A ground-state bootstrap for the XYZ chain in a field

Each site n ∈ ℤ has a spin ½, with Pauli matrices Xₙ, Yₙ, Zₙ, and

H = Σₙ [XₙXₙ₊₁ + 0.5 YₙYₙ₊₁ − 2 ZₙZₙ₊₁ − Zₙ].

Without a trial state, bound ⟨XₙXₙ₊₁⟩ and the energy per site, e, in every translation-invariant ground state.

Bounds are rounded outwards (lower ones down, upper ones up). Widths and percentages come from the printed bounds.

A ground state is stationary and no local operator A can lower its energy, so ⟨[H, A]⟩ = 0 and ⟨A†[H, A]⟩ ≥ 0. Here

[H, Xₙ] = 2i(−Yₙ − 0.5Yₙ₋₁Zₙ − 2Zₙ₋₁Yₙ − 2YₙZₙ₊₁ − 0.5ZₙYₙ₊₁),
[H, Yₙ] = 2i(Xₙ + Xₙ₋₁Zₙ + 2Zₙ₋₁Xₙ + 2XₙZₙ₊₁ + ZₙXₙ₊₁),
[H, Zₙ] = 2i(−Xₙ₋₁Yₙ + 0.5Yₙ₋₁Xₙ + 0.5XₙYₙ₊₁ − YₙXₙ₊₁).

A semidefinite program over locally translation-invariant density matrices on three spins gives only ⟨XₙXₙ₊₁⟩ ≥ −1. Each line adds one equation, or the real part of one inequality, rescaled and with its strings translated to the origin. It was picked for its gain and brevity, from up to 12 violated ones tried at that step. Its value at the previous optimum and the program's new bound follow. Any last steps that gained almost nothing are left out.
- A = X₁ − X₂ + iY₁Z₂: ⟨Z₁ + X₁X₂ + Y₁Y₂ + 11Z₁Z₂ + Y₁Y₃ − 4Z₁Z₃⟩ ≥ 3 (was −1.00), and now ⟨XₙXₙ₊₁⟩ ≥ −0.944.
- A = Y₁X₂: ⟨Z₁ + 2X₁X₂ − 2Y₁Y₂ + 2X₁Z₂X₃ − 4Y₁Y₂Z₃ − Y₁Z₂Y₃ + 4Z₁X₂X₃⟩ = 0 (was −2.71), and now ⟨XₙXₙ₊₁⟩ ≥ −0.846.
- A = 2X₁ + X₁Z₂ − iZ₁Y₂: ⟨31Z₁ + 10X₁X₂ − 10Y₁Y₂ + 56Z₁Z₂ + 4Y₁Y₃ − 2X₁Z₂X₃ − Y₁Z₂Y₃ + 4Z₁X₂X₃ + 16Z₁Z₂Z₃⟩ ≥ −4 (was −10.58), and now ⟨XₙXₙ₊₁⟩ ≥ −0.817.
- A = 2X₁ + iY₁ + 2iY₁Z₂: ⟨7Z₁ + 14X₁X₂ + 8Y₁Y₂ − 40Z₁Z₂ + 16Z₁Z₃ + 4X₁X₂Z₃ − 8Z₁Z₂Z₃⟩ ≤ −20 (was −19.11), and now ⟨XₙXₙ₊₁⟩ ≥ −0.811.

Starting afresh from ⟨XₙXₙ₊₁⟩ ≤ 1:
- A = 2Z₁ + iY₁X₂: ⟨2Z₁ − 10X₁X₂ − 5Y₁Y₂ + 6Z₁Z₂ − 4X₁X₃⟩ ≥ 4 (was −14.00), and now ⟨XₙXₙ₊₁⟩ ≤ 0.472.
- A = Z₁ + Z₂: ⟨X₁X₂⟩ ≤ 0 (was 0.47), and now ⟨XₙXₙ₊₁⟩ ≤ 0.001.

Starting afresh from e ≤ 2.483:
- A = X₂ + iZ₁Y₂: ⟨3X₁X₂ + 2Y₁Y₂ − 8Z₁Z₂ + 4Z₁Z₃⟩ ≤ −4 (was 11.76), and now e ≤ 0.013.
- A = 2Z₁ + iX₁Y₂ + 2iY₁X₂: ⟨18Z₁ − 16X₁X₂ − 5Y₁Y₂ + 20Z₁Z₂ − 8X₁X₃ + 2Y₁Y₃ + 16Z₁Z₃⟩ ≥ 6 (was −22.37), and now e ≤ −0.542.
- A = X₁X₂ − 2Y₁Y₂ − 2Z₁Z₂: ⟨18Z₁ − 16X₁X₂ − 5Y₁Y₂ + 20Z₁Z₂ + 16X₁X₃ − 4Y₁Y₃ + 16Z₁Z₃⟩ ≥ 0 (was −5.10), and now e ≤ −0.588.

The state may be averaged over complex conjugation and over the Pauli strings that commute with H, which settles many equations. With the remaining ones that fit the window (for single strings A within it), and the inequalities of all A on k adjacent spins, the bounds are as follows. Widths are those of e, relative to the estimate |e| ≈ 3.02158 from the trial state below.

spins | k | equations | ⟨XₙXₙ₊₁⟩ | e | width / |e| | time
3 | 2 | 2 | −0.674 to −0.060 | −3.028 to −0.930 | 69% | 0.09 s
4 | 3 | 10 | −0.093 to −0.082 | −3.0226 to −3.0181 | 0.15% | 0.4 s
5 | 3 | 44 | −0.0884 to −0.0860 | −3.0218 to −3.0205 | 0.043% | 0.9 s
6 | 3 | 184 | −0.08748 to −0.08693 | −3.02162 to −3.02088 | 0.024% | 9 s

A matrix-product state of bond dimension 8 has ⟨XₙXₙ₊₁⟩ = −0.0872 and proves e ≤ −3.02158. On six spins:

conditions | ⟨XₙXₙ₊₁⟩
equations only | −0.531 to 0.685
equations, k = 1 | −0.529 to 0.236
equations, k = 2 | −0.326 to −0.079
equations, k = 3 | −0.08748 to −0.08693
e ≤ −3.02158 only | −0.0911 to −0.0838
equations, k = 3, e ≤ −3.02158 | −0.08744 to −0.08714

The interval from commutators, of width 0.00055, is 13 times narrower than the one from the trial energy, of width 0.0073. Without a trial state, the best bounds are −0.08748 ≤ ⟨XₙXₙ₊₁⟩ ≤ −0.08693 and −3.02162 ≤ e ≤ −3.02088. They come from the first table's row for six spins. The programs' certificates are not printed.